Extended Bose–Hubbard model on the triangular bilayer at filling 1

Each site of the infinite triangular bilayer (one layer directly above the other) holds any number of bosons, n = b†b. A site has 6 in-plane bonds and 1 interlayer bond.
H = −Σ_in-plane K_ij − Σ_interlayer K_ij + (2/3) Σ_in-plane n_i n_j + (2/3) Σ_interlayer n_i n_j + Σ u_i, with K_ij = b_i†b_j + h.c. and u = 8n(n − 1).
Bound e, the lowest energy per site at mean density ⟨n⟩ = 1.

Bounds and percentage ranges are rounded outwards (lower ends down, upper ends up). Gaps and other percentages come from the printed numbers.

Anderson's bound writes H as a sum of overlapping cluster Hamiltonians h, each at least its lowest level. A chemical potential handles the density: replacing u by v = u − 2.3n shifts e by −2.3. Each h conserves N = Σ n, so small N can be diagonalized (levels at or near the minimum are rounded down, to certified floors). For the tail of large N, h is bounded by a sum of one-site floors, since ±K_ij ≤ n_i + n_j, and n_i n_j ≥ 0.
An in-plane bond has h = −K₁₂ + (2/3)n₁n₂ + (1/7)(v₁ + v₂). On |1, 1⟩, |2, 0⟩ (symmetrized) it is [1/105, −2; −2, 57/35]. For N = 0…3 the lowest levels are 0, −1.329, −1.3386, 0.112. For whole n the floor is (8/7)n² − (173/70)n ≥ n − 83/35 on each end, so h ≥ N − 166/35, which is at least −0.7429 from N = 4 on.
An interlayer bond has the same h as an in-plane bond.
So e ≥ 2.3 + 3 × (−1.3386) + 1/2 × (−1.3386) ≥ −2.386.

For the star of bonds around a site, let h be 0.58u − 4.76n at the centre, plus the mean of 0.36u − 2.6n − 3K + 2n n_centre over its 6 in-plane neighbours, plus 0.06u − 0.43n − 0.5K + (1/3)n n_centre for its interlayer neighbour. For N = 0…11 the lowest levels are 0, −5.132, −6.109, −6.836, −7.389, −7.798, −8.074, −8.219, −8.2216, −8.069, −7.758, −7.297, and none is below −6.695 from there to N = 21. For whole n the floor is 4.64n² − 12.9n ≥ n − 9.26 on the centre, 0.48n² − (106/75)n ≥ n − 2.92 on each of 6 tips and 0.48n² − 1.41n ≥ n − 2.91 on one tip, so h ≥ N − 29.69, which is at least −7.69 from N = 22 on. The stars add up to H with u replaced by u − 7.79n, so e ≥ 7.79 − 8.2216 ≥ −0.432.

Trial states bound e from above. The best Gutzwiller product of one-site states that was found has probabilities P(0), P(1), … ≈ 0.181, 0.647, 0.163, 0.009, <0.001, … with |⟨b⟩| = 0.87. From its unrounded amplitudes, on-site energy 3.037, neighbours' interaction 2.333 and hopping −5.283 give e ≤ 0.087. Products of clusters of 2 sites, holding all the interlayer bonds, give 0.063. Those of 3 sites, holding 1/3 of the in-plane bonds, give 0.036. Those of 4 sites, holding 5/12 of the in-plane bonds, give 0.022.

In the table, a cluster's bonds first have equal weights within a class, each with its share of its ends. Then each u, n, K_ij and n_i n_j gets its own weight. The chemical potential is optimized for every entry. Sectors up to the listed N (lower for a row's smaller clusters) are certified one by one, on symmetric states, which hold the lowest level by Perron–Frobenius. A star's rim is the bonds among its tips. An asterisk means that the tail's floor is reached, so a higher N could do better. Gaps from the reweighted bounds to 0.022 are relative to T = 5.30, the size of the hopping energy in the cluster product.
clusters | sites | N ≤ | states in the largest sector | e ≥ (equal) | e ≥ (reweighted) | gap | seconds
bonds | 2, 2 | 24 | 13 | −2.386 | −2.386 | 45% | 0.2
triangles + interlayer bonds | 3, 2 | 7 | 8 | −1.563 | −1.562 | 30% | 0.05
two triangles on one bond + interlayer bonds | 4, 2 | 10 | 91 | −1.236 | −1.202 | 23% | 0.3
stars | 8 | 24 | 17138 | −0.453 | −0.432 | 8.6% | 7
stars with their rims | 8 | 19 | 58627 | −0.555 | −0.440* | 8.7% | 32

Once averaged over the lattice's symmetries, a state has the same ⟨n⟩, ⟨u⟩ and ⟨K⟩ throughout each class, and reweighting exploits that. The optimum of the equally weighted stars has these uncertified averages:
part | averages | its best share of the class's u or K
α: 1 site of degree 7 | ⟨n⟩ = 1.00, ⟨u⟩ = 3.12 | 0.58
β: 6 sites of degree 1 | ⟨n⟩ = 1.00, ⟨u⟩ = 2.60 | 0.36
γ: 1 site of degree 1 | ⟨n⟩ = 1.00, ⟨u⟩ = 2.60 | 0.06
6 in-plane bonds α–β | ⟨K⟩ = 1.58 | 1.00
1 interlayer bond α–γ | ⟨K⟩ = 1.58 | 1.00
After reweighting, ⟨u⟩ = 2.88 on sites, ⟨K⟩ = 1.58 on in-plane bonds and ⟨K⟩ = 1.58 on interlayer bonds. Leaving the weights of n or of u unoptimized gives −0.439 or −0.453. With all weights free, also making equivalent sites agree on every P(n) up to n = 4 adds nothing visible. At the reweighted optimum (−0.432) the 8-site cluster has N = 8, and P(n) ≈ 0.173, 0.661, 0.159, 0.007, <0.001, … on a site of degree 7, against 0.180, 0.649, 0.163, 0.008, <0.001, … in the cluster product. Thus −0.432 ≤ e ≤ 0.022, and the Gutzwiller bound is too high by 1.2% to 9.8% of T.

With the hopping scaled by s, using reweighted two triangles on one bond + interlayer bonds:
s | e ≥ | Gutzwiller e ≤ | its largest |⟨b⟩|
1/4 | 2.116 | 2.334 | 0
1/2 | 1.374 | 2.198 | 0.57
3/4 | 0.200 | 1.313 | 0.79
5/4 | −2.718 | −1.296 | 0.91
3/2 | −4.296 | −2.768 | 0.93
2 | −7.554 | −5.867 | 0.95
As e is concave in s, the true hopping energy at s = 1 is at least (−7.554 − 0.022)/1 = −7.576 and at most (0.022 − 2.116)/0.75 = −2.792.